Two-electron density-matrix bounds for BCO, (3e, 4o)

The model geometry is Cs, with these bond lengths in Å: B–C 1.59; C–O 1.15. Angle: O–C–B 157°. H is the Coulomb Hamiltonian of 3 electrons in the 4 natural orbitals of a ²A′ CASSCF/def2-SVP solution, with 8 inner orbitals (8 a′) kept full. This finite model is defined by its integrals in double precision, and its lower bounds say nothing about the continuum.

Orbitals (Cs labels; main atomic weights; outer means beyond the valence shells):
1 (a″): π(C–O); O 2p 65%, C 2p 33%
2 (a′): mixed; B 2p 43%, C 2p 39%
3 (a″): π*(C–O); C 2p 62%, O 2p 33%
4 (a″): outer

The determinant Φ with occupations |2100⟩ and unpaired spins up lies at −137.1338 hartree. E is H's lowest doublet eigenvalue, in millihartree (mEh) from there, and −E will be called the correlation energy. How closely does each positivity condition bound E, and what does it forbid?

Energy bounds are rounded outwards (lower ones down, upper ones up). The gaps and percentages that follow come from the printed numbers, and are rounded up where marked ≤.

⟨H⟩ is linear in the one- and two-electron density matrices (the moments), so its minimum under conditions that every state obeys is a lower bound, here certified in interval arithmetic. The minimizing moments are called the optimum. With annihilators a, occupations n = a†a and their total N, ⟨B†B⟩ ≥ 0 for any linear combination B of monomials aa (D), a†a† (Q) or a†a (G). With S_z = S = 1/2, the sum rules are ⟨X(N↑ − 2)⟩ = ⟨X(N↓ − 1)⟩ = ⟨XS₊⟩ = 0 for X = 1 or a†a. They fix 1 ↑↑, 2 ↑↓ and 0 ↓↓ electron pairs, and 1, 6 and 3 hole pairs. The 114 distinct moments fill blocks of these sizes.
operators | A′ | A″
D, Q, ΔS_z = 0 | 10 | 6
D, Q, ΔS_z = ±1 | 3 | 3
G, ΔS_z = 0 | 20 | 12
G, ΔS_z = ±1 | 10 | 6

H couples Φ by V = 180 mEh to a function with occupations |0120⟩ that lies Δ = 959 above it, so those two alone reach about Δ/2 − √(V² + Δ²/4) = −33. Full CI (9 ²A′ functions) gives a state Ψ with the leading weights |2100⟩ 0.968, |0120⟩ 0.031, |0102⟩ 0.00069 and occupations 1.936, 1.000, 0.063, 0.001. Ψ proves E ≤ −34.6435 and is numerically exact, so a lower bound's gap to that is its own slack.

In the ladder, Pauli caps each spin orbital at one electron. An eigenvalue is the least value of a condition's mean square over B with coefficients of norm 1, and the last column has those below −10⁻⁵ of the next two conditions, at each optimum.
conditions | E ≥ | gap | gap over −E | seconds | eigenvalues
D | −97.4 | 62.7565 | 181% | 0.01 | Q −0.25, G −0.30
D+Pauli | −97.4 | 62.7565 | 181% | 0.01 | Q −0.25, G −0.30
DQ | −35.535 | 0.8915 | 2.6% | 0.02 | G −0.013
DG | −34.6436 | 0.0001 | ≤ 0.00029% | 0.03 | –
DQG | −34.6436 | 0.0001 | ≤ 0.00029% | 0.03 | –

The D+Pauli optimum violates Q, for example on orbitals 1 [π(C–O)] and 3 [π*(C–O)]. Take B₁ = a†₃↑a†₃↓ and B₂ = a†₁↑a†₁↓.
rounded mean of | Ψ | D+Pauli
B₁†B₁ = (1−n₃↑)(1−n₃↓) = 1 − n₃↑ − n₃↓ + n₃↑n₃↓ | 0.969 | 0.778
B₂†B₂ = (1−n₁↑)(1−n₁↓) = 1 − n₁↑ − n₁↓ + n₁↑n₁↓ | 0.032 | 0.072
B₁†B₂ = a₃↓a₃↑a†₁↑a†₁↓ = a†₁↑a†₁↓a₃↓a₃↑ | −0.174 | −0.426
In the last column the cross term's size exceeds the Cauchy–Schwarz limit √(0.778×0.072) = 0.237. For B = B₁ + 2B₂, ⟨B†B⟩ = 0.778 + 4×0.072 − 4×0.426 = −0.638, against 0.401 in Ψ. In all, Q closes 99% of the D+Pauli gap. Imposing this 2×2 block alone gives E ≥ −61.1, or 59% of the gain from Q. All of Q on these 2 orbitals gives E ≥ −37.64, or 97% of that gain.

The DQ optimum violates G, for example on orbital 2 [mixed]. For B = a†₂↑a₂↓, B†B = (1−n₂↑)n₂↓ = n₂↓ − n₂↑n₂↓ has the rounded mean 0.000 in Ψ, but −0.008 in that optimum. In all, G closes 99.99% of the DQ gap. Imposing this inequality alone gives E ≥ −34.982, or 62% of the gain from G.

The optima's moments, here and above, are uncertified. In this selection, n with no arrow counts both spins.
rounded mean of | Ψ | DQG | DQ
n₁ | 1.936 | 1.936 | 1.938
n₂ | 1.000 | 1.000 | 0.998
n₃ | 0.063 | 0.063 | 0.062
n₄ | 0.001 | 0.001 | 0.002
a†₃↑a†₃↓a₁↓a₁↑ | −0.174 | −0.174 | −0.177
a†₄↑a†₄↓a₁↓a₁↑ | −0.026 | −0.026 | −0.032
a†₄↑a†₄↓a₃↓a₃↑ | 0.005 | 0.005 | 0.006

So −34.6436 ≤ E ≤ −34.6435.